Raising a lower bound with dressed operators: 6 electrons in 5 orbitals of the molecule CSN(C)S

The molecule C₂H₇NS₂ (SMILES CSN(C)S, with its heavy atoms numbered from the left). Bond lengths in Å: N–S5 1.73; S5–H12 1.34. We keep 6 electrons in 5 localized RHF/6-31G orbitals, and freeze the other 52. Filled in the mean field: 1 = σ(N–S5), 2 = σ(S5–H12), 3 = p(S5). Empty: 4 = σ*(N–S5), 5 = σ*(S5–H12).

Let a_p and b_p remove an up and a down electron from orbital p, and E_pq = a_p†a_q + b_p†b_q. Then H = Σ h_pq E_pq + ½ Σ (pq|rs) (E_pq E_rs − δ_qr E_ps) is defined by these rounded integrals, with h_pq = h_qp and (pq|rs) = (qp|rs) = (rs|pq). Any others are set to zero. That can drop small repulsion integrals. With that and the rounding, this H is only a model of the active space. Energies are in millihartree.
h11 = −2835, h22 = −2765, h33 = −2357, h44 = −2075, h55 = −1988, h12 = −147, h13 = 2, h14 = 140, h15 = −42, h23 = −2, h24 = 68, h25 = −196, h34 = 1, h35 = −2, h45 = 19
(11|11) = 640, (11|22) = 343, (11|33) = 374, (11|44) = 547, (11|55) = 336, (22|22) = 609, (22|33) = 395, (22|44) = 351, (22|55) = 543, (33|33) = 473, (33|44) = 381, (33|55) = 380, (44|44) = 518, (44|55) = 344, (55|55) = 529
(12|12) = 13, (13|13) = 18, (14|14) = 147, (15|15) = 12, (23|23) = 29, (24|24) = 17, (25|25) = 140, (34|34) = 21, (35|35) = 20, (45|45) = 16
(11|12) = 24, (11|14) = 92, (11|24) = −26, (11|25) = 60, (11|45) = −23, (22|12) = 9, (22|14) = −62, (22|15) = 25, (22|24) = −13, (22|25) = −45, (22|45) = −10, (33|12) = 10, (33|14) = −70, (33|15) = 4, (33|24) = −6, (33|25) = 75, (44|12) = 14, (44|14) = 63, (44|15) = −5, (44|24) = −14, (44|25) = 64, (44|45) = −13, (55|12) = 3, (55|14) = −57, (55|15) = 18, (55|24) = −6, (55|25) = −59, (55|45) = −4
(12|15) = 9, (12|24) = −14, (12|25) = 10, (12|45) = −12, (13|23) = 7, (13|34) = −17, (13|35) = 5, (14|15) = −9, (14|24) = −5, (14|25) = −23, (14|45) = −12, (15|24) = −10, (15|25) = −8, (15|45) = −11, (23|34) = −7, (23|35) = 21, (24|25) = −2, (24|45) = 15, (25|45) = 3, (34|35) = −4

E₀ is the lowest energy of this finite-basis H for 6 electrons with total spin 0. ⟨H⟩ is linear in the moments γ_pq = ⟨E_pq⟩ and Γ(pq|rs) = ⟨E_pq E_rs⟩ − δ_qr γ_ps, the spin-free one- and two-electron reduced density matrices (RDMs). As H is real, we can take the state to be real, with γ_pq = γ_qp and Γ(pq|rs) = Γ(rs|pq) = Γ(qp|sr). Minimizing ⟨H⟩ over all values of the moments that meet a chosen set of necessary conditions is a semidefinite program, and gives a lower bound (the variational 2-RDM method, or bootstrap).

Our operators are the excitations E_pq, the triplet excitations M_pq = √6 b_p†a_q, the singlet pairs S_pq = b_q a_p + b_p a_q, the triplet pairs T_pq = √6 a_q a_p, the hole pairs S† and T†, and c_p = √2 a_p and c†. The square roots only clear fractions. Averaging a state over all directions of its spin leaves γ and Γ unchanged, so we always do so, for trial states too. Then γ and Γ determine the averages of our operators' products, through ⟨a_p†a_q⟩ = γ_pq/2, ⟨a_p†b_r†b_s a_q⟩ = [2Γ(pq|rs) + Γ(ps|rq)]/6 and ⟨a_p†a_r†a_s a_q⟩ = [Γ(pq|rs) − Γ(ps|rq)]/6, and the same with a and b exchanged.

The N-representability conditions that we impose are:
- Sum rules, two for the number of electrons and one for the total spin: Σ γ_pp = 6, Σ_r Γ(pq|rr) = 5γ_pq and Σ_r Γ(pr|rq) = −γ_pq.
- The square O†O has ⟨O†O⟩ ≥ 0 for every real combination O of the operators in a chosen basis, so that their moment matrix ⟨A†B⟩ is positive semidefinite. It has a block for each type of operator, and the constant 1 counts as type E. Complete blocks give the P (S, T), Q (S†, T†) and G (E, M) conditions.

For a cubic operator O, the three-body terms cancel in the anticommutator {O†, O} = O†O + OO†, which we take as its square. So ⟨{O†, O}⟩ ≥ 0 is one more condition on the same moments (Erdahl). Cubic operators in the basis get blocks of their own, with entries ⟨{A†, B}⟩. The blocks Ec and Ma hold the products E_pq c_r (spin 1/2) and M_pq a_r (spin 3/2), and if complete they give the T2 condition. Sc and Ta hold S_pq c_r (spin 1/2) and T_pq a_r (spin 3/2), and give T1. Not all are independent, as S_pq c_r + S_qr c_p + S_rp c_q = 0.

This H is small enough to diagonalize, so we do that first. To make a trial state, we take the main kets of the exact lowest state, and optimize and round their amplitudes. This trial state, which we don't normalize, gives an upper bound. In its kets, pq creates the singlet pair a_p†b_q† + a_q†b_p†, and pp creates a_p†b_p†.
ψ = 1000|11 22 33⟩ − 102|22 33 44⟩ − 100|11 33 55⟩ − 20|11 22 44⟩ − 16|11 22 55⟩ − 12|12 33 55⟩ − 11|12 33 44⟩ − 11|12 33 45⟩ + 10|33 44 55⟩ − 9|11 33 44⟩ − 6|22 33 55⟩ + 4|11 22 35⟩ + 3|11 22 45⟩ + 3|11 24 33⟩ + 3|14 25 33⟩ + 3|22 33 45⟩ − 2|11 33 45⟩ + 2|11 44 55⟩ − 2|14 22 33⟩ + 2|22 44 55⟩ + |15 33 44⟩ − |24 33 55⟩
Its energy is U ≈ −9895.197, and its correlation energy, counted from its first ket, is 31. The orbitals hold 1.98, 1.98, 2.00, 0.02 and 0.02 electrons. By the gap we mean U minus the lower bound, and by a gain or loss a rise or fall of the lower bound. We also use E₀ to judge our progress and decide when to stop.

We start with every linear and quadratic operator in the basis. The bound is then −9896.281.

The solver's cost grows with the size of the moment matrix, so here we add dressed operators: fixed combinations of up to 6 terms, each of which takes only one row. To find candidates, we take the matrix that each cubic block would have if it were complete, as 1 − θ times its value at the minimizer plus θ times its value in ψ. We search it for small submatrices with a negative eigenvalue, and round the lowest eigenvectors of the most promising. There are three ways to use each: imposing only its own square, adding it to the basis as one operator, so that it can mix with the others in its block, and adding each of its terms separately. Each way includes the one before. At each step we try each candidate as one operator, and keep the one that gains most. Afterwards we compare the three ways for the winner and a random sample of the others. Choices are made before rounding, and ties or very near ties are broken arbitrarily. Gains, losses and computed bounds follow from the rounded gaps, so a very small gain or loss shows as zero. Moments, matrix entries, weights and other diagnostics are each rounded from unrounded values, so they can disagree in the last digits, or show as zero when small. Numbers are computed in floating point unless they are called proved. Proved bounds are rounded outwards, and the windows between them come from the printed numbers, as do percentages. By the minimizer we mean the optimal moments, taken near their analytic centre if they aren't unique.

The dual solution is a certificate: it writes ⟨H⟩ as the bound plus nonnegative terms, such as weighted squares. A term's slack is its value in ψ, so the slacks add up to the gap and show where the bound, or ψ, falls short. In a tight certificate, an operator's square can therefore have a large weight only if the operator nearly annihilates ψ. A certificate's split into squares isn't unique, so squares that we quote in different places can come from different splits.

Step 1. The gap is 1.084. We try 11 candidates, and show 5.
Terms with most slack, taking at most one from each block: the square of E22 + 0.94 E55 − 0.7 E11 − 0.65 E44 + … with weight 57 has 0.41; the square of T14† + 0.56 T25† + 0.14 T24† − 0.06 T12† + … with weight 90 has 0.19.
The minimizer has Γ(12|54) = 0.015 (0.010 in ψ; coefficient −24 in ⟨H⟩, counting every term with this moment) and Γ(45|54) = −0.0026 (0.0004 in ψ; coefficient 16 in ⟨H⟩). For A = M42a4, B = M52a5, C = M51a4 and D = M41a5,
⟨{A†, A}⟩ = 3γ44 − Γ(22|44) − 2Γ(24|42) − 3Γ(44|44) = 0.002
⟨{A†, B}⟩ = −Γ(44|55) − 2Γ(45|54) = −0.0012, ⟨{B†, B}⟩ = 3γ55 − Γ(22|55) − 2Γ(25|52) − 3Γ(55|55) = 0.001
⟨{A†, C}⟩ = −2Γ(12|45) − Γ(15|42) = −0.001, ⟨{B†, C}⟩ = Γ(12|45) − Γ(15|42) = 0.000, ⟨{C†, C}⟩ = 3γ55 + Γ(11|44) − 2Γ(11|55) − Γ(14|41) − Γ(15|51) − 2Γ(44|55) − Γ(45|54) = 0.003
⟨{A†, D}⟩ = Γ(12|54) − Γ(14|52) = 0.023, ⟨{B†, D}⟩ = −2Γ(12|54) − Γ(14|52) = −0.022, ⟨{C†, D}⟩ = −3Γ(45|45) = −0.016, ⟨{D†, D}⟩ = 3γ44 − 2Γ(11|44) + Γ(11|55) − Γ(14|41) − Γ(15|51) − 2Γ(44|55) − Γ(45|54) = 0.115
So O = A − B − 0.6C − 0.4D has ⟨{O†, O}⟩ = −0.018, against 0.0024 in ψ.
θ | O | ⟨{O†, O}⟩ | in ψ | gain from its square | as one operator | as separate terms
0.7 | E21c4 − 0.3 E54c4 − 0.11 E11c4 + 0.11 E22c4 − 0.07 E12c4 + 0.04 E41c1 | −0.0035 | 0.00072 | 0.159 | 0.159 | 0.176
0 | M42a4 − M52a5 − 0.4 M41a5 | −0.012 | 0.0041 | 0.258 | 0.258 | 0.305
0.7 | M41a4 − M51a5 + 0.5 M42a5 + 0.3 M52a4 − 0.1 M41a5 | −0.015 | 0.0009 | 0.400 | 0.400 | 0.501
0.7 | M41a4 − M51a5 + 0.3 M52a4 | −0.011 | 0.0015 | 0.281 | 0.281 | 0.287
0 | M42a4 − M52a5 − 0.6 M51a4 − 0.4 M41a5 | −0.018 | 0.0024 | 0.464 | 0.464 | 0.471
We keep M42a4 − M52a5 − 0.6 M51a4 − 0.4 M41a5. Since M41a5 takes an electron from the nearly empty σ*(S5–H12), and its adjoint puts an electron into the nearly full σ(N–S5), both nearly annihilate ψ, and its square averages to only 0.12 there.

Step 2. The gap is 0.620. We try 13 candidates, and show 6.
The off-diagonal moments that lower the minimizer's energy most, relative to ψ, are γ14 = −0.0055 (−0.0034 in ψ; coefficient 280 in ⟨H⟩), Γ(14|25) = 0.046 (0.034 in ψ; coefficient −46 in ⟨H⟩), Γ(25|33) = −0.0035 (−0.0002 in ψ; coefficient 150 in ⟨H⟩) and Γ(11|14) = −0.0064 (−0.0038 in ψ; coefficient 184 in ⟨H⟩).
The minimizer has Γ(12|54) = 0.0121 (0.0098 in ψ; coefficient −24 in ⟨H⟩). For A = E12c5, B = E45c5, C = E45c4 and D = E52c2,
⟨{A†, A}⟩ = 2γ11 − Γ(11|55) + 2Γ(12|21) + Γ(22|55) = 0.00471
⟨{A†, B}⟩ = Γ(12|54) = 0.0121, ⟨{B†, B}⟩ = γ44 − Γ(44|55) + Γ(55|55) = 0.041
⟨{A†, C}⟩ = −Γ(12|44) = −0.0047, ⟨{B†, C}⟩ = −2Γ(44|45) + Γ(45|55) = 0.0026, ⟨{C†, C}⟩ = 2γ44 − Γ(44|44) + Γ(44|55) + 2Γ(45|54) = 0.028
⟨{A†, D}⟩ = −2Γ(15|25) = −0.051, ⟨{B†, D}⟩ = 0, ⟨{C†, D}⟩ = 0, ⟨{D†, D}⟩ = γ55 + Γ(22|22) − Γ(22|55) = 2.00
So O = A − 0.3B + 0.2C + 0.03D has ⟨{O†, O}⟩ = −0.0012, against 0.0010 in ψ.
θ | O | ⟨{O†, O}⟩ | in ψ | gain from its square | as one operator | as separate terms
0 | E12c5 − 0.3 E45c5 + 0.2 E45c4 + 0.03 E52c2 | −0.0012 | 0.0010 | 0.014 | 0.014 | 0.015
0 | M22a5 + 0.8 M22a4 − 0.03 M51a2 − 0.02 M41a2 | −0.0026 | 0.00034 | 0.037 | 0.044 | 0.085
0 | M21a2 + 0.9 M12a5 + 0.7 M11a4 − 0.5 M41a4 + 0.1 M21a5 | −0.0038 | 0.0015 | 0.035 | 0.037 | 0.085
0 | M21a2 + 0.8 M12a5 | −0.0012 | 0.00060 | 0.018 | 0.018 | 0.022
0 | M12a5 + 0.9 M21a2 + 0.6 M11a4 + 0.1 M21a5 | −0.0025 | 0.0010 | 0.026 | 0.026 | 0.044
0.7 | S44c1 + 0.94 S55c2 + 0.02 S22c1 + 0.02 S33c1 + 0.02 S33c2 + 0.016 S11c2 | −0.0035 | 0.00056 | 0.075 | 0.075 | 0.093
We keep S44c1 + 0.94 S55c2 + 0.02 S22c1 + 0.02 S33c1 + 0.02 S33c2 + 0.016 S11c2. To see why S55c2 and S33c2 go together, note that S55c2|11 22 55⟩ = S33c2|11 22 33⟩. These kets have amplitudes −16 and 1000 in ψ, so they cancel in S55c2 + 0.016 S33c2. Its square averages to 0.0031 in ψ, against 0.0051 for S55c2 alone.

Step 3. The gap is 0.545. We try 13 candidates, and show 5.
Terms with most slack: the square of T14† + 0.77 T25† − 0.34 T12† + 0.17 T24† + … with weight 27 has 0.08; the square of M42a4 − M52a5 − 0.6 M51a4 − 0.4 M41a5 with weight 35 has 0.08; the square of E25 − 0.41 E22 − 0.41 E55 + 0.74 + … with weight 200 has 0.07.
The minimizer has Γ(11|15) = −0.006 (0.000 in ψ; coefficient 0 in ⟨H⟩) and γ44 = 0.0234 (0.0227 in ψ). For A = S11c4, B = S14c5, C = S12c4 and D = S33c4,
⟨{A†, A}⟩ = 8 − 8γ11 − 4γ44 + 4Γ(11|11) + 4Γ(11|44) = 0.0045
⟨{A†, B}⟩ = 2γ15 − 2Γ(11|15) + 2Γ(14|45) = 0.0014, ⟨{B†, B}⟩ = 4 − 2γ11 − 2γ44 − 2γ55 + 2Γ(11|44) + Γ(11|55) + 2Γ(14|41) + Γ(44|55) = 0.0025
⟨{A†, C}⟩ = −4γ12 + 4Γ(11|12) + 2Γ(12|44) = 0.0019, ⟨{B†, C}⟩ = γ25 − Γ(11|25) − Γ(12|51) + Γ(24|45) = −0.0006, ⟨{C†, C}⟩ = 4 − 2γ11 − 2γ22 − 2γ44 + 2Γ(11|22) + Γ(11|44) + 2Γ(12|21) + Γ(22|44) = 0.007
⟨{A†, D}⟩ = 4Γ(13|13) = 0.0199, ⟨{B†, D}⟩ = −2Γ(13|53) = 0.0005, ⟨{C†, D}⟩ = 4Γ(13|23) = −0.0018, ⟨{D†, D}⟩ = 8 − 8γ33 − 4γ44 + 4Γ(33|33) + 4Γ(33|44) = 0.089
So O = A − 0.4B − 0.3C − 0.2D has ⟨{O†, O}⟩ = −0.0014, against 0.00087 in ψ.
θ | O | ⟨{O†, O}⟩ | in ψ | gain from its square | as one operator | as separate terms
0 | E15c2 − 0.6 E45c2 + 0.2 E12c2 + 0.2 E12c5 + 0.1 E55c5 | −0.00041 | 0.0017 | 0.002 | 0.002 | 0.002
0 | M12a5 + M54a5 − 0.8 M52a5 | −0.0041 | 0.0011 | 0.023 | 0.024 | 0.039
0.7 | M54a5 − 0.8 M52a5 + 0.7 M42a4 + 0.6 M12a5 − 0.2 M41a5 − 0.05 M52a4 | −0.0057 | 0.00069 | 0.022 | 0.022 | 0.076
0 | M12a5 + M54a5 + 0.6 M42a4 | −0.0029 | 0.0010 | 0.018 | 0.020 | 0.040
0 | S11c4 − 0.4 S14c5 − 0.3 S12c4 − 0.2 S33c4 | −0.0014 | 0.00087 | 0.008 | 0.063 | 0.075
We keep S11c4 − 0.4 S14c5 − 0.3 S12c4 − 0.2 S33c4. Since S33c4 takes an electron from the nearly empty σ*(N–S5), and its adjoint puts an electron into the nearly full p(S5), both nearly annihilate ψ, and its square averages to only 0.090 there.

Step 4. The gap is 0.482. We try 12 candidates, and show 6.
Slack in each block or other part of the certificate, leaving out any that rounds to zero: E 0.107, M 0.052, S 0.029, S† 0.058, T† 0.126, Ma 0.078, Sc 0.032.
The minimizer has Γ(44|55) = 0.0035 (0.0011 in ψ) and Γ(11|12) = 0.0031 (0.0027 in ψ; coefficient 48 in ⟨H⟩). For A = M12a5, B = M54a5 and C = M11a5,
⟨{A†, A}⟩ = 3γ11 − 2Γ(11|22) − 2Γ(11|55) − Γ(12|21) − Γ(15|51) + Γ(22|55) − Γ(25|52) = 0.0005
⟨{A†, B}⟩ = −Γ(12|45) − 2Γ(15|42) = −0.0006, ⟨{B†, B}⟩ = 3γ55 − Γ(44|55) − 2Γ(45|54) − 3Γ(55|55) = 0.0002
⟨{A†, C}⟩ = −3Γ(11|12) + Γ(12|55) − Γ(15|52) = −0.0020, ⟨{B†, C}⟩ = −Γ(11|45) − 2Γ(14|51) = −0.0004, ⟨{C†, C}⟩ = 3γ11 − 3Γ(11|11) − Γ(11|55) − 2Γ(15|51) = 0.0041
So O = A + 0.8B + 0.5C has ⟨{O†, O}⟩ = −0.0016, against 0.00091 in ψ.
θ | O | ⟨{O†, O}⟩ | in ψ | gain from its square | as one operator | as separate terms
0 | M11a4 − M22a4 − 0.5 M11a2 + 0.3 M12a4 + 0.3 M21a5 + 0.05 M41a2 | −0.0056 | 0.00063 | 0.054 | 0.054 | 0.129
0.7 | M11a4 − 0.9 M22a4 + 0.3 M12a4 + 0.24 M21a5 + 0.05 M41a2 | −0.0038 | 0.00025 | 0.071 | 0.076 | 0.101
0 | M12a5 + 0.8 M54a5 + 0.5 M11a5 | −0.0016 | 0.00091 | 0.009 | 0.011 | 0.017
0 | M21a2 + 0.9 M11a2 | −0.0013 | 0.00021 | 0.006 | 0.008 | 0.008
0 | S44c1 − 0.5 S55c2 + 0.2 S44c2 + 0.03 S11c2 + 0.02 S33c1 | −0.0012 | 0.0011 | 0.008 | 0.011 | 0.037
0.7 | S55c2 + 0.1 S55c1 − 0.06 S44c2 + 0.022 S22c1 + 0.015 S33c2 | −0.0011 | 0.00014 | 0.027 | 0.035 | 0.074
We keep M11a4 − 0.9 M22a4 + 0.3 M12a4 + 0.24 M21a5 + 0.05 M41a2. Note that M12a4|22 33 44⟩ = M41a2|11 22 33⟩. These kets have amplitudes −102 and 1000 in ψ, so they cancel in M12a4 + 0.1 M41a2. Its square averages to 0.058 in ψ, against 0.12 for M12a4 alone.

Step 5. The gap is 0.406. We try 13 candidates, and show 6.
Terms with most slack: the square of T14† + 0.34 T25† − 0.32 T12† + 0.13 T24† + … with weight 35 has 0.06; the square of E25 − 0.43 E22 − 0.42 E55 + 0.84 + … with weight 184 has 0.06.
The minimizer has γ25 = −0.0017 (−0.0001 in ψ; coefficient −392 in ⟨H⟩) and Γ(44|55) = 0.0036 (0.0011 in ψ). For A = M52a5, B = M44a5, C = M22a5 and D = M41a5,
⟨{A†, A}⟩ = 3γ55 − Γ(22|55) − 2Γ(25|52) − 3Γ(55|55) = 0.0010
⟨{A†, B}⟩ = −2Γ(24|45) − Γ(25|44) = 0.00092, ⟨{B†, B}⟩ = 3γ44 − 3Γ(44|44) − Γ(44|55) − 2Γ(45|54) = 0.0003
⟨{A†, C}⟩ = 3γ25 − 3Γ(22|25) − 3Γ(25|55) = −0.0009, ⟨{B†, C}⟩ = −Γ(22|44) − 2Γ(24|42) = 0.0009, ⟨{C†, C}⟩ = 3γ22 − 3Γ(22|22) − Γ(22|55) − 2Γ(25|52) = 0.0026
⟨{A†, D}⟩ = −2Γ(12|54) − Γ(14|52) = −0.0118, ⟨{B†, D}⟩ = −3Γ(14|44) + Γ(14|55) − Γ(15|54) = −0.0035, ⟨{C†, D}⟩ = −2Γ(12|24) − Γ(14|22) = 0.000, ⟨{D†, D}⟩ = 3γ44 − 2Γ(11|44) + Γ(11|55) − Γ(14|41) − Γ(15|51) − 2Γ(44|55) − Γ(45|54) = 0.12
So O = A − 0.8B + 0.4C + 0.1D has ⟨{O†, O}⟩ = −0.0018, against 0.00052 in ψ.
θ | O | ⟨{O†, O}⟩ | in ψ | gain from its square | as one operator | as separate terms
0 | E54c5 + 0.5 E42c5 + 0.5 E55c4 − 0.2 E21c5 | −0.00050 | 0.0013 | 0.005 | 0.005 | 0.006
0 | M52a5 − 0.8 M44a5 + 0.4 M22a5 + 0.1 M41a5 | −0.0018 | 0.00052 | 0.020 | 0.023 | 0.061
0.7 | M54a5 − 0.7 M44a5 + 0.3 M22a5 − 0.01 M51a2 − 0.005 M34a5 | −0.0016 | 0.00017 | 0.016 | 0.027 | 0.084
0 | M32a5 + 0.8 M13a4 + 0.3 M23a5 + 0.1 M31a5 + 0.08 M41a3 | −0.0018 | 0.00092 | 0.014 | 0.014 | 0.036
0 | S22c5 + 0.3 S55c2 − 0.2 S33c5 − 0.1 S24c5 + 0.01 S22c1 | −0.0015 | 0.0016 | 0.014 | 0.060 | 0.078
0.7 | S55c2 − 0.55 S45c2 + 0.17 S55c1 − 0.08 S44c2 + 0.02 S22c1 + 0.02 S33c2 | −0.0020 | 0.00029 | 0.012 | 0.015 | 0.052
We keep S22c5 + 0.3 S55c2 − 0.2 S33c5 − 0.1 S24c5 + 0.01 S22c1.

Step 6. The gap is 0.346. We try 10 candidates, and show 5.
The minimizer has γ44 = 0.0232 (0.0227 in ψ) and Γ(15|15) = −0.007 (−0.012 in ψ; coefficient 12 in ⟨H⟩). For A = S44c3, B = S55c3, C = S11c3 and D = S22c3,
⟨{A†, A}⟩ = 8 − 4γ33 − 8γ44 + 4Γ(33|44) + 4Γ(44|44) = 0.0845
⟨{A†, B}⟩ = 4Γ(45|45) = 0.0121, ⟨{B†, B}⟩ = 8 − 4γ33 − 8γ55 + 4Γ(33|55) + 4Γ(55|55) = 0.0824
⟨{A†, C}⟩ = 4Γ(14|14) = −0.809, ⟨{B†, C}⟩ = 4Γ(15|15) = −0.029, ⟨{C†, C}⟩ = 8 − 8γ11 − 4γ33 + 4Γ(11|11) + 4Γ(11|33) = 7.90
⟨{A†, D}⟩ = 4Γ(24|24) = −0.050, ⟨{B†, D}⟩ = 4Γ(25|25) = −0.795, ⟨{C†, D}⟩ = 4Γ(12|12) = 0.01, ⟨{D†, D}⟩ = 8 − 8γ22 − 4γ33 + 4Γ(22|22) + 4Γ(22|33) = 7.91
So O = A − 0.9B + 0.1C − 0.08D has ⟨{O†, O}⟩ = −0.0041, against 0.00033 in ψ.
θ | O | ⟨{O†, O}⟩ | in ψ | gain from its square | as one operator | as separate terms
0 | E42c5 − 0.1 E41c5 − 0.02 E14c5 + 0.01 E24c5 | −0.00043 | 0.0016 | 0.003 | 0.003 | 0.004
0 | M21a2 + 0.6 M32a3 − 0.6 M41a4 | −0.0017 | 0.00038 | 0.022 | 0.029 | 0.049
0.7 | M41a4 − 0.8 M51a5 + 0.4 M42a5 − 0.3 M51a4 + 0.26 M52a4 − 0.07 M41a5 | −0.0022 | 0.00022 | 0.017 | 0.024 | 0.061
0 | M21a2 − 0.7 M41a4 | −0.0010 | 0.00049 | 0.011 | 0.024 | 0.035
0 | S44c3 − 0.9 S55c3 + 0.1 S11c3 − 0.08 S22c3 | −0.0041 | 0.00033 | 0.008 | 0.008 | 0.014
We keep M21a2 + 0.6 M32a3 − 0.6 M41a4.

Step 7. The gap is 0.317. We try 12 candidates, and show 6.
Slack by part: E 0.077, M 0.047, S 0.010, S† 0.034, T† 0.047, Ma 0.056, Sc 0.046.
θ | O | ⟨{O†, O}⟩ | in ψ | gain from its square | as one operator | as separate terms
0 | E42c5 − 0.1 E41c5 − 0.02 E14c5 + 0.01 E24c5 − 0.006 E42c3 − 0.005 E11c5 | −0.00045 | 0.0015 | 0.003 | 0.003 | 0.004
0 | E42c5 − 0.1 E41c5 − 0.02 E14c5 + 0.01 E24c5 − 0.005 E11c5 | −0.00029 | 0.0015 | 0.001 | 0.001 | 0.002
0 | M13a4 + 0.6 M13a5 + 0.2 M31a5 + 0.1 M41a3 − 0.02 M42a3 − 0.02 M52a3 | −0.0024 | 0.0024 | 0.004 | 0.006 | 0.016
0.7 | M51a5 + 0.4 M54a5 − 0.3 M42a5 − 0.16 M52a4 + 0.03 M41a5 − 0.005 M51a3 | −0.0015 | 0.00016 | 0.033 | 0.041 | 0.064
0.7 | M51a5 + 0.6 M54a5 − 0.3 M42a5 − 0.17 M52a4 + 0.03 M41a5 | −0.0016 | 0.00029 | 0.020 | 0.029 | 0.053
0 | M51a5 − 0.9 M42a5 + 0.9 M54a5 − 0.6 M41a4 − 0.3 M52a4 | −0.0041 | 0.0018 | 0.020 | 0.027 | 0.053
We keep M51a5 + 0.4 M54a5 − 0.3 M42a5 − 0.16 M52a4 + 0.03 M41a5 − 0.005 M51a3.

Step 8. The gap is 0.276. We try 9 candidates, and show 6.
Terms with most slack: the square of S55c2 + 0.89 S44c1 + 0.54 S22c5 − 0.53 S11c4 + … with weight 49 has 0.041; the square of E14 − 0.22 E25 + 0.15 E24 − 0.14 E15 + … with weight 277 has 0.037; the square of M11 + 0.91 M22 − 0.38 M55 − 0.29 M44 + … with weight 43 has 0.024.
The minimizer has Γ(11|55) = 0.0400 (0.0415 in ψ) and Γ(44|55) = 0.0040 (0.0011 in ψ). For A = M11a2, B = M52a5 and C = M42a5,
⟨{A†, A}⟩ = 3γ11 − 3Γ(11|11) − Γ(11|22) − 2Γ(12|21) = 0.0001
⟨{A†, B}⟩ = Γ(11|55) + 2Γ(15|51) = −0.0011, ⟨{B†, B}⟩ = 3γ55 − Γ(22|55) − 2Γ(25|52) − 3Γ(55|55) = 0.0013
⟨{A†, C}⟩ = Γ(11|45) + 2Γ(14|51) = 0.0004, ⟨{B†, C}⟩ = 3γ45 − 2Γ(22|45) − Γ(24|52) − 3Γ(45|55) = 0.0008, ⟨{C†, C}⟩ = 3γ44 − 2Γ(22|44) + Γ(22|55) − Γ(24|42) − Γ(25|52) − 2Γ(44|55) − Γ(45|54) = 0.0016
So O = A + 0.7B − 0.4C has ⟨{O†, O}⟩ = −0.0013, against 0.00077 in ψ.
θ | O | ⟨{O†, O}⟩ | in ψ | gain from its square | as one operator | as separate terms
0 | M13a4 + 0.7 M13a5 + 0.2 M31a5 + 0.1 M41a3 − 0.03 M42a3 − 0.02 M52a3 | −0.0032 | 0.0029 | 0.008 | 0.009 | 0.015
0 | M13a4 + 0.7 M13a5 + 0.2 M31a5 + 0.1 M41a3 − 0.02 M42a3 | −0.0016 | 0.0045 | 0.002 | 0.010 | 0.014
0.7 | M32a5 + 0.77 M13a4 + 0.25 M23a5 + 0.15 M31a5 + 0.077 M41a3 − 0.01 M51a3 | −0.0015 | 0.00037 | 0.011 | 0.011 | 0.016
0 | M11a2 + 0.7 M52a5 − 0.6 M12a5 | −0.0023 | 0.00065 | 0.017 | 0.022 | 0.039
0 | M11a2 + 0.7 M52a5 − 0.4 M42a5 | −0.0013 | 0.00077 | 0.010 | 0.015 | 0.031
0.7 | S44c3 − 0.9 S55c3 + 0.1 S11c3 − 0.08 S22c3 | −0.0056 | 0.00033 | 0.012 | 0.012 | 0.017
We keep M11a2 + 0.7 M52a5 − 0.6 M12a5.

Step 9. The gap is 0.254. We try 11 candidates, and show 5.
The minimizer has Γ(11|55) = 0.0406 (0.0415 in ψ). For A = M11a2 and B = M52a5,
⟨{A†, A}⟩ = 3γ11 − 3Γ(11|11) − Γ(11|22) − 2Γ(12|21) = 0.00015
⟨{A†, B}⟩ = Γ(11|55) + 2Γ(15|51) = −0.00086, ⟨{B†, B}⟩ = 3γ55 − Γ(22|55) − 2Γ(25|52) − 3Γ(55|55) = 0.0015
So O = A + 0.5B has ⟨{O†, O}⟩ = −0.00034, against 0.00017 in ψ.
θ | O | ⟨{O†, O}⟩ | in ψ | gain from its square | as one operator | as separate terms
0.7 | M44a5 + 0.5 M33a5 − 0.3 M54a5 + 0.04 M12a4 − 0.004 M24a5 | −0.00038 | 0.000064 | 0.008 | 0.016 | 0.067
0 | M31a4 + 0.9 M23a5 + 0.3 M13a4 + 0.1 M32a4 + 0.09 M52a3 | −0.0022 | 0.0011 | 0.006 | 0.007 | 0.019
0 | M11a2 + 0.5 M52a5 | −0.00034 | 0.00017 | 0.003 | 0.009 | 0.017
0 | S55c3 − 0.9 S44c3 + 0.1 S22c3 − 0.09 S11c3 | −0.0055 | 0.0011 | 0.007 | 0.007 | 0.013
0 | S11c4 − 0.4 S15c2 + 0.4 S25c1 + 0.3 S14c2 − 0.2 S33c4 | −0.0011 | 0.0013 | 0.005 | 0.007 | 0.011
We keep M44a5 + 0.5 M33a5 − 0.3 M54a5 + 0.04 M12a4 − 0.004 M24a5.

Step 10. The gap is 0.238. We try 10 candidates, and show 4.
The minimizer has Γ(11|24) = 0.020 (0.012 in ψ; coefficient −52 in ⟨H⟩). For A = M11a2, B = M52a5 and C = M11a4,
⟨{A†, A}⟩ = 3γ11 − 3Γ(11|11) − Γ(11|22) − 2Γ(12|21) = 0.00015
⟨{A†, B}⟩ = Γ(11|55) + 2Γ(15|51) = −0.00094, ⟨{B†, B}⟩ = 3γ55 − Γ(22|55) − 2Γ(25|52) − 3Γ(55|55) = 0.0014
⟨{A†, C}⟩ = −Γ(11|24) − 2Γ(12|41) = −0.0006, ⟨{B†, C}⟩ = 0, ⟨{C†, C}⟩ = 3γ11 − 3Γ(11|11) − Γ(11|44) − 2Γ(14|41) = 0.003
So O = A + 0.6B + 0.2C has ⟨{O†, O}⟩ = −0.00059, against 0.00031 in ψ.
θ | O | ⟨{O†, O}⟩ | in ψ | gain from its square | as one operator | as separate terms
0 | M13a4 + 0.9 M13a5 + 0.2 M31a5 + 0.1 M41a3 − 0.03 M42a3 − 0.02 M52a3 | −0.0019 | 0.0028 | 0.001 | 0.003 | 0.011
0 | M11a2 + 0.7 M52a5 − 0.01 M51a2 − 0.005 M52a3 | −0.00079 | 0.0010 | 0.007 | 0.028 | 0.037
0 | M11a2 + 0.6 M52a5 + 0.2 M11a4 | −0.00059 | 0.00031 | 0.005 | 0.016 | 0.026
0.7 | S44c3 − 0.9 S55c3 + 0.1 S11c3 − 0.08 S22c3 + 0.01 S44c5 | −0.0045 | 0.00048 | 0.006 | 0.006 | 0.014
We keep M11a2 + 0.7 M52a5 − 0.01 M51a2 − 0.005 M52a3.

Step 11. The gap is 0.210. We try 13 candidates, and show 6.
θ | O | ⟨{O†, O}⟩ | in ψ | gain from its square | as one operator | as separate terms
0 | E15c2 + 0.5 E12c5 + 0.04 E25c1 − 0.04 E45c5 + 0.02 E21c5 + 0.004 E43c2 | −0.000058 | 0.00024 | 0.000 | 0.000 | 0.000
0.7 | M22a5 − 0.7 M11a5 + 0.2 M12a4 + 0.2 M21a5 − 0.04 M51a2 | −0.00091 | 0.00010 | 0.014 | 0.025 | 0.060
0 | M21a2 + 0.2 M51a5 | −0.00019 | 0.000068 | 0.003 | 0.005 | 0.006
0 | M21a2 − 0.2 M41a4 | −0.00018 | 0.00010 | 0.002 | 0.004 | 0.006
0 | S44c3 − 0.7 S55c3 + 0.1 S11c3 − 0.06 S22c3 − 0.01 S12c3 + 0.01 S44c5 | −0.0024 | 0.00051 | 0.003 | 0.003 | 0.010
0.7 | S44c3 − 0.8 S55c3 + 0.1 S11c3 − 0.07 S22c3 − 0.01 S12c3 + 0.005 S44c5 | −0.0027 | 0.00034 | 0.003 | 0.003 | 0.010
We keep M22a5 − 0.7 M11a5 + 0.2 M12a4 + 0.2 M21a5 − 0.04 M51a2.

Step 12. The gap is 0.185. We try 10 candidates, and show 4.
Slack by part: E 0.033, M 0.026, S 0.009, S† 0.038, T† 0.009, Ma 0.029, Sc 0.041.
Terms with most slack: the square of S55c2 + 0.92 S44c1 − 0.59 S11c4 + 0.47 S22c5 + … with weight 50 has 0.041; the square of E14 − 0.91 E25 − 0.14 E15 + 0.12 E41 + … with weight 144 has 0.018.
θ | O | ⟨{O†, O}⟩ | in ψ | gain from its square | as one operator | as separate terms
0 | E15c3 + 0.2 E31c5 + 0.2 E35c1 − 0.01 E52c3 | −0.00044 | 0.00079 | 0.002 | 0.002 | 0.002
0 | M21a2 + 0.04 M52a4 | −0.00026 | 0.000078 | 0.007 | 0.012 | 0.014
0 | M13a5 + 0.2 M31a5 − 0.02 M42a3 − 0.01 M52a3 | −0.00090 | 0.0010 | 0.003 | 0.004 | 0.011
0 | S44c3 − 0.9 S55c3 + 0.1 S11c3 − 0.08 S22c3 | −0.0043 | 0.00033 | 0.005 | 0.005 | 0.011
We keep M21a2 + 0.04 M52a4.

Step 13. The gap is 0.173. We try 13 candidates, and show 6.
θ | O | ⟨{O†, O}⟩ | in ψ | gain from its square | as one operator | as separate terms
0 | E13c5 − 0.2 E31c5 + 0.1 E23c5 + 0.02 E43c2 + 0.012 E42c3 − 0.005 E14c5 | −0.00040 | 0.00081 | 0.002 | 0.002 | 0.002
0 | M13a5 + 0.2 M31a5 − 0.02 M42a3 − 0.01 M52a3 − 0.005 M14a5 | −0.00063 | 0.0011 | 0.002 | 0.002 | 0.009
0.7 | M33a4 − 0.4 M32a3 − 0.3 M33a5 − 0.004 M34a5 | −0.00020 | 0.000015 | 0.002 | 0.004 | 0.013
0 | M11a2 − 0.04 M41a5 | −0.00015 | 0.000047 | 0.004 | 0.016 | 0.021
0 | M11a2 + 0.3 M52a5 | −0.00018 | 0.000055 | 0.003 | 0.015 | 0.019
0 | S44c3 − 0.6 S55c3 + 0.1 S11c3 − 0.06 S22c3 − 0.01 S12c3 | −0.0032 | 0.0010 | 0.007 | 0.008 | 0.014
We keep M11a2 − 0.04 M41a5.

Step 14. The gap is 0.157. We try 12 candidates, and show 4.
θ | O | ⟨{O†, O}⟩ | in ψ | gain from its square | as one operator | as separate terms
0 | M31a2 − 0.2 M12a3 + 0.1 M21a3 | −0.0010 | 0.00091 | 0.002 | 0.004 | 0.005
0.7 | S44c3 − 0.84 S55c3 + 0.1 S11c3 − 0.08 S22c3 + 0.005 S44c5 | −0.0042 | 0.00035 | 0.006 | 0.006 | 0.009
0 | S44c3 − 0.6 S55c3 + 0.1 S11c3 − 0.05 S22c3 − 0.01 S12c3 | −0.0034 | 0.00035 | 0.006 | 0.006 | 0.009
0 | S11c4 + 0.5 S25c1 − 0.2 S12c4 − 0.2 S33c4 + 0.2 S45c1 | −0.00057 | 0.00049 | 0.004 | 0.005 | 0.006
We keep S44c3 − 0.84 S55c3 + 0.1 S11c3 − 0.08 S22c3 + 0.005 S44c5. Note that S55c3|11 33 55⟩ = S22c3|11 22 33⟩. These kets have amplitudes −100 and 1000 in ψ, so they cancel in S55c3 + 0.1 S22c3. Its square averages to 0.0056 in ψ, against 0.085 for S55c3 alone.

Step 15. The gap is 0.151. We try 12 candidates, and show 5.
θ | O | ⟨{O†, O}⟩ | in ψ | gain from its square | as one operator | as separate terms
0 | M12a5 + 0.9 M22a4 − 0.49 M11a5 − 0.02 M41a2 − 0.01 M51a2 + 0.006 M14a5 | −0.00085 | 0.00014 | 0.008 | 0.019 | 0.042
0 | M12a5 + 0.4 M22a4 − 0.01 M41a2 + 0.004 M14a5 | −0.00040 | 0.00019 | 0.004 | 0.018 | 0.034
0.7 | M21a4 + 0.8 M11a5 + 0.5 M11a4 − 0.06 M21a5 + 0.02 M51a2 + 0.01 M41a2 | −0.00080 | 0.000088 | 0.006 | 0.012 | 0.056
0 | M21a4 − 0.8 M44a5 − 0.7 M11a2 − 0.2 M51a5 | −0.00042 | 0.00034 | 0.002 | 0.015 | 0.034
0 | S55c2 + 0.5 S14c5 − 0.2 S14c2 + 0.1 S55c1 + 0.02 S22c1 + 0.014 S33c2 | −0.00062 | 0.00043 | 0.008 | 0.009 | 0.030
We keep M12a5 + 0.9 M22a4 − 0.49 M11a5 − 0.02 M41a2 − 0.01 M51a2 + 0.006 M14a5. Note that M22a4|12 33 45⟩ = −M51a2|11 22 33⟩ and M22a4|14 25 33⟩ = M51a2|11 22 33⟩. In ψ, |12 33 45⟩, |14 25 33⟩ and |11 22 33⟩ have amplitudes −11, 3 and 1000, so they cancel in M22a4 − 0.014 M51a2. Its square averages to 0.0027 in ψ, against 0.0039 for M22a4 alone.

Step 16. The gap is 0.132. We try 11 candidates, and show 6.
Slack by part: E 0.023, M 0.015, S 0.010, S† 0.020, T† 0.004, Ma 0.029, Sc 0.031.
Terms with most slack: the square of S55c2 + 0.94 S44c1 − 0.6 S11c4 + 0.39 S22c5 + … with weight 38 has 0.030; the square of E14 − 0.93 E25 − 0.24 E24 − 0.2 + … with weight 80 has 0.015.
θ | O | ⟨{O†, O}⟩ | in ψ | gain from its square | as one operator | as separate terms
0 | E24c1 + 0.5 E21c4 − 0.06 E54c4 + 0.05 E21c1 + 0.03 E14c2 + 0.004 E42c1 | −0.00016 | 0.00022 | 0.001 | 0.001 | 0.002
0 | M42a4 + 0.4 M42a5 − 0.2 M41a5 − 0.2 M51a4 + 0.01 M14a5 − 0.005 M41a2 | −0.00024 | 0.00017 | 0.001 | 0.009 | 0.028
0 | M33a5 + 0.4 M32a3 + 0.2 M32a5 − 0.03 M13a4 − 0.004 M34a5 | −0.00015 | 0.00028 | 0.000 | 0.002 | 0.015
0.7 | M21a4 − 0.7 M21a2 − 0.4 M11a4 + 0.3 M41a4 − 0.07 M21a5 − 0.017 M41a2 | −0.0011 | 0.00007 | 0.005 | 0.011 | 0.040
0 | M21a4 − 0.7 M11a2 − 0.7 M44a5 + 0.3 M41a4 | −0.00058 | 0.00046 | 0.003 | 0.008 | 0.028
0 | M11a2 − 0.7 M21a4 − 0.04 M41a5 | −0.00027 | 0.00026 | 0.002 | 0.009 | 0.014
We keep M21a4 − 0.7 M21a2 − 0.4 M11a4 + 0.3 M41a4 − 0.07 M21a5 − 0.017 M41a2. Note that M21a4|11 33 44⟩ = −M41a2|11 22 33⟩. These kets have amplitudes −9 and 1000 in ψ, so they cancel in M21a4 − 0.009 M41a2. Its square averages to 0.00031 in ψ, against 0.00079 for M21a4 alone.

Step 17. The gap is 0.121. We try 8 candidates, and show 5.
θ | O | ⟨{O†, O}⟩ | in ψ | gain from its square | as one operator | as separate terms
0 | M11a2 − 0.6 M21a4 + 0.3 M42a4 − 0.2 M11a3 − 0.1 M41a5 | −0.00046 | 0.00042 | 0.002 | 0.008 | 0.022
0 | M11a2 − 0.5 M21a4 − 0.2 M11a3 − 0.04 M41a5 | −0.00039 | 0.00026 | 0.001 | 0.007 | 0.020
0 | M11a2 − 0.5 M21a4 + 0.3 M52a5 | −0.00018 | 0.00013 | 0.003 | 0.015 | 0.022
0 | M11a2 − 0.5 M21a4 + 0.2 M22a3 + 0.2 M52a5 | −0.00036 | 0.00026 | 0.001 | 0.008 | 0.023
0.7 | S44c1 − 0.6 S45c2 − 0.27 S55c2 + 0.13 S44c2 + 0.025 S11c2 + 0.02 S33c1 | −0.00024 | 0.000039 | 0.002 | 0.003 | 0.012
We keep M11a2 − 0.5 M21a4 + 0.3 M52a5.

With 17 dressed operators, the bound is −9895.303 and the gap is 0.106. We stop here to keep the program small. The operators' squares alone would leave a gap of 0.387, and their separate terms (46 operators) would leave 0.059.
For comparison, a greedy search with up to 17 plain operators, which also adds many operators at once and prunes them, picks these, with the gap after each: M41a4, M42a5, M51a5 and M52a4 → 0.605; M12a5 → 0.569; M11a4, M12a4, M21a5, M22a4 and M41a2 → 0.425; M44a5 → 0.393; M41a5 → 0.356; M51a3 → 0.327; M21a4 → 0.305; M33a5 → 0.283; M11a2 → 0.252; M42a4 → 0.227.

Completing every cubic block would leave a gap of 0.026.

The sum-of-squares certificate for the conditions that we chose, rounded to rational numbers and verified in exact arithmetic, proves E₀ ≥ −9895.303. These are some of its main squares:
weight | operator | slack
278 | S11† + 0.1 S44† + 0.06 S14† + 0.05 S12† + … | 0.006
210 | S22† + 0.36 S12† + 0.1 S55† + 0.07 S25† + … | 0.005
108 | E25 − 0.58 E14 + 0.11 E52 + 0.29 + … | 0.011
51 | M44 + 0.97 M55 + 0.54 M11 + 0.52 M22 + … | 0.007
43 | S55 + 0.56 S44 − 0.16 S45 − 0.12 S14 + … | 0.007
14 | M25 + 0.64 M11 + 0.62 M22 − 0.6 M14 + … | 0.003

With the trial state, we have proved −9895.303 ≤ E₀ ≤ −9895.196, a window of 0.107, or 0.35% of ψ's correlation energy. Our earlier diagonalization gave E₀ ≈ −9895.223, so the lower bound is off by 0.080 and the upper by 0.027.